Two electrons in a prolate quantum dot

Two electrons in a trap with frequencies 1.2, 1.2 and 1 have the relative Hamiltonian H = p² + ¼[1.44(x² + y²) + z²] + λ/r on ℝ³, in oscillator units, with λ = 4. E₁ ≤ E₂ ≤ … are its triplet levels that are odd in z, with angular momentum 2 about that axis.

Bounds, including ρ, are rounded outwards (lower ones down, upper ones up). Gaps come from the printed numbers.

At λ = 0, the levels (i + ½) + 1.2(j + 1), with i odd and j = 2, 4, …, begin with 5.1 at (1, 2), 7.1 at (3, 2), 7.5 at (1, 4), 9.1 at (5, 2) and 9.5 at (3, 4). The tangent 4/r ≥ 6/3.02 − 2r²/3.02³ takes 0.29045 off each squared trap frequency, leaving modes 0.8423 and 1.0722. So E₁ ≥ 6.466 from 1.9868 + 1.5 × 0.8423 + 3 × 1.0722 and E₂ ≥ 8.151 from 1.9868 + 3.5 × 0.8423 + 3 × 1.0722.

Trial functions are rᵏ Y(l, m = 2) exp(−0.275r²), with θ the angle from the z axis and |l| ≤ k ≤ D. H sends rᵏ to [l(l + 1) − k(k + 1)]rᵏ⁻² + λrᵏ⁻¹ + (1.1k + 1.65)rᵏ + (0.0575 − 0.11 cos²θ)rᵏ⁺², and between l = 3, 5 and 7, cos²θ has diagonal 1/3, 17/39, 103/221 and couplings √(4/99) and √(96/1859).

Levels rise with λ, and if Eₙ₊₁ ≥ ρ, a state with mean η < ρ and variance σ² proves Eₙ ≥ η − σ²/(ρ − η). So start from E₅ ≥ 9.5, and raise λ while the Ritz value of E₄ (D = 28) stays under that.
λ | Ritz values just below η | η − σ²/(ρ − η) | from here on
1.2 | 5.56, 7.49, 7.92 | 9.4478 − (3.7×10⁻²²)/(9.5 − 9.4478) | E₄ ≥ 9.447

At λ = 4, take ρ = 9.447. On the lowest three Ritz vectors, each negative eigenvalue μ of H − ρ against (H − ρ)² gives one of Lehmann's lower bounds ρ + 1/μ, from E₃ down. E₁'s gap is relative to its Coulomb shift 1.48.
D | functions | E₃ | E₂ | E₁ | σ² for E₁ | gap | time
6 | 6 | [8.815, 8.882] | [8.308, 8.408] | [6.58481, 6.58542] | 0.0016 | 0.041% | 8 ms
8 | 12 | [8.8662, 8.8681] | [8.3553, 8.3597] | [6.5849925, 6.5850003] | 2.2×10⁻⁵ | 0.00053% | 9 ms
12 | 30 | [8.86784987, 8.86785019] | [8.35849754, 8.35849845] | [6.584996540, 6.584996542] | 1.3×10⁻⁹ | 1.4×10⁻⁷% | 20 ms
For E₁ alone, ρ = 8.151 would have served too. E₁'s trial state has weights 0.9858, 0.0141, 0.0001 in l = 3, 5, 7, and under 0.0001 in each other l.